27 free fermions in a polyomino of 15 squares

· · · A · ·
· B C D E ·
· F G H I J
K L M · N ·
· · · · O ·

A to O are unit squares. Spinless fermions fill the lowest 27 levels λₙ of the continuum −∇² in their union, which has hard walls. Bound each level and the total energy. Which level is sin πx sin πy?

Bounds are rounded outwards (lower ones down, upper ones up). Gaps and percentages come from the printed bounds.

With area 15, the Li–Yau bound on the sum is 2π×27²/15 ≥ 305.3. Cutting the region into rectangles, and freeing each side that isn't entirely wall, lowers every level. A rectangle's levels are π² times the sum of (half-waves/length)² along x and y:

piece | size | hard on | levels/π²
A | 1×1 | left, right, top | 1 + (1/2)² = 5/4; too high: 1 + (3/2)² = 13/4
BCDEFGHI | 4×2 | left | (1/8)² + 0 = 1/64; (3/8)² + 0 = 9/64; (1/8)² + (1/2)² = 17/64; (3/8)² + (1/2)² = 25/64; (5/8)² + 0 = 25/64; (5/8)² + (1/2)² = 41/64; (7/8)² + 0 = 49/64; (1/8)² + 1 = 65/64; (7/8)² + (1/2)² = 65/64; (3/8)² + 1 = 73/64; (9/8)² + 0 = 81/64; (5/8)² + 1 = 89/64; (9/8)² + (1/2)² = 97/64; (7/8)² + 1 = 113/64; (11/8)² + 0 = 121/64; (11/8)² + (1/2)² = 137/64; (1/8)² + (3/2)² = 145/64; (9/8)² + 1 = 145/64; too high: (3/8)² + (3/2)² = 153/64
J | 1×1 | right, bottom, top | (1/2)² + 1 = 5/4; too high: (3/2)² + 1 = 13/4
KLM | 3×1 | left, right, bottom | (1/3)² + (1/2)² = 13/36; (2/3)² + (1/2)² = 25/36; 1 + (1/2)² = 5/4; (4/3)² + (1/2)² = 73/36; (1/3)² + (3/2)² = 85/36; too high: (2/3)² + (3/2)² = 97/36
NO | 1×2 | left, right, bottom | 1 + (1/4)² = 17/16; 1 + (3/4)² = 25/16; too high: 1 + (5/4)² = 41/16

Hard partitions raise every level:

piece | size | levels/π²
A, J | 1×1 | 1 + 1 = 2; too high: 1 + 2² = 5
BCDEFGHI | 4×2 | (1/4)² + (1/2)² = 5/16; (1/2)² + (1/2)² = 1/2; (3/4)² + (1/2)² = 13/16; (1/4)² + 1 = 17/16; (1/2)² + 1 = 5/4; 1 + (1/2)² = 5/4; (3/4)² + 1 = 25/16; (5/4)² + (1/2)² = 29/16; 1 + 1 = 2; (1/4)² + (3/2)² = 37/16; (1/2)² + (3/2)² = 5/2; (3/2)² + (1/2)² = 5/2; (5/4)² + 1 = 41/16; (3/4)² + (3/2)² = 45/16; 1 + (3/2)² = 13/4; (3/2)² + 1 = 13/4; (7/4)² + (1/2)² = 53/16; too high: (5/4)² + (3/2)² = 61/16
KLM | 3×1 | (1/3)² + 1 = 10/9; (2/3)² + 1 = 13/9; 1 + 1 = 2; (4/3)² + 1 = 25/9; (5/3)² + 1 = 34/9; too high: (1/3)² + 2² = 37/9
NO | 1×2 | 1 + (1/2)² = 5/4; 1 + 1 = 2; 1 + (3/2)² = 13/4; too high: 2² + (1/2)² = 17/4

Crouzeix–Raviart levels μₙ on triangles of diameter at most h give 1/λₙ ≤ 1/μₙ + (0.1893h)² (Liu). This proves λ₂₉ ≥ 32.8, which lets the Lehmann–Goerisch method turn 28 piecewise polynomial Ritz functions into lower bounds. Level by level, there are four lower bounds and two upper ones:

n | ≥ cut | ≥ enclosing 6×5 box | ≥ Liu | ≥ Lehmann | ≤ Ritz | ≤ partitioned
1 | 0.15 | 0.66 | 2.38 | 2.39854 | 2.39855 | 3.09
2 | 1.38 | 1.49 | 3.78 | 3.80375 | 3.80377 | 4.94
3 | 2.62 | 1.85 | 5.82 | 5.86073 | 5.86075 | 8.02
4 | 3.56 | 2.67 | 7.11 | 7.16349 | 7.16352 | 10.49
5 | 3.85 | 2.86 | 8.26 | 8.34007 | 8.34010 | 10.97
6 | 3.85 | 3.82 | 10.10 | 10.18865 | 10.18869 | 12.34
7 | 6.32 | 4.04 | 10.59 | 10.68640 | 10.68644 | 12.34
8 | 6.85 | 4.64 | 11.57 | 11.64456 | 11.64458 | 12.34
9 | 7.55 | 4.78 | 12.39 | 12.47051 | 12.47053 | 14.26
10 | 10.02 | 5.96 | 12.74 | 12.82754 | 12.82756 | 15.43
11 | 10.02 | 6.02 | 14.15 | 14.25706 | 14.25710 | 17.89
12 | 10.48 | 6.59 | 14.83 | 14.95362 | 14.95366 | 19.74
13 | 11.25 | 7.24 | 16.37 | 16.49189 | 16.49192 | 19.74
14 | 12.33 | 7.41 | 17.01 | 17.12986 | 17.12988 | 19.74
15 | 12.33 | 7.93 | 17.86 | 18.02092 | 18.02096 | 19.74
16 | 12.33 | 8.43 | 19.35 | 19.54280 | 19.54284 | 19.74
17 | 12.49 | 8.78 | 19.60 | 19.73920 | 19.73921 | 22.83
18 | 13.72 | 10.14 | 21.40 | 21.64793 | 21.64803 | 24.68
19 | 14.95 | 10.26 | 22.35 | 22.59426 | 22.59437 | 24.68
20 | 15.42 | 10.40 | 22.81 | 23.07529 | 23.07542 | 25.30
21 | 17.42 | 10.70 | 23.45 | 23.73022 | 23.73038 | 27.42
22 | 18.65 | 10.96 | 24.77 | 25.03151 | 25.03176 | 27.76
23 | 20.01 | 11.44 | 26.17 | 26.48654 | 26.48695 | 32.08
24 | 21.12 | 12.33 | 27.82 | 28.17411 | 28.17470 | 32.08
25 | 22.36 | 13.17 | 28.98 | 29.37989 | 29.38081 | 32.08
26 | 22.36 | 13.42 | 29.49 | 29.89740 | 29.89865 | 32.70
27 | 23.30 | 13.82 | 30.38 | 30.76715 | 30.76948 | 37.29

Below, bracketing sums the cut and partitioned columns, and the finer Liu row and the last row sum theirs. The other rows are separate runs. Rows with a polynomial degree use Lehmann–Goerisch and Ritz, on meshes that are plain or graded towards the re-entrant corners. Liu's totals are compared with the last upper bound.

method | size | total ≥ | total ≤ | gap/upper | time
bracketing | 5 and 5 pieces | 316 | 540 | 41% | –
Liu, h = 0.35 | 672 edges | 407.2 | – | 13% | 70 ms
Liu, h = 0.088 | 11328 edges | 461.5 | – | 1.0% | 1.7 s
degree 2 | 193 functions | no bound, as Ritz value 28 is 34.30 | 489.3 | – | 20 ms
degree 3 | 469 functions | 454 | 468 | 3.0% | 50 ms
degree 3, graded | 1183 functions | 461.6 | 467.0 | 1.2% | 0.1 s
degree 5, graded | 5441 functions | 466.3038 | 466.3107 | 0.0015% | 0.5 s

The function sin πx sin πy vanishes on every grid line, so 2π² = 19.739… is an exact level. Only the enclosure of λ₁₇ contains it, so it is that level, and simple. It has 15 nodal domains, where Courant's theorem allows 17.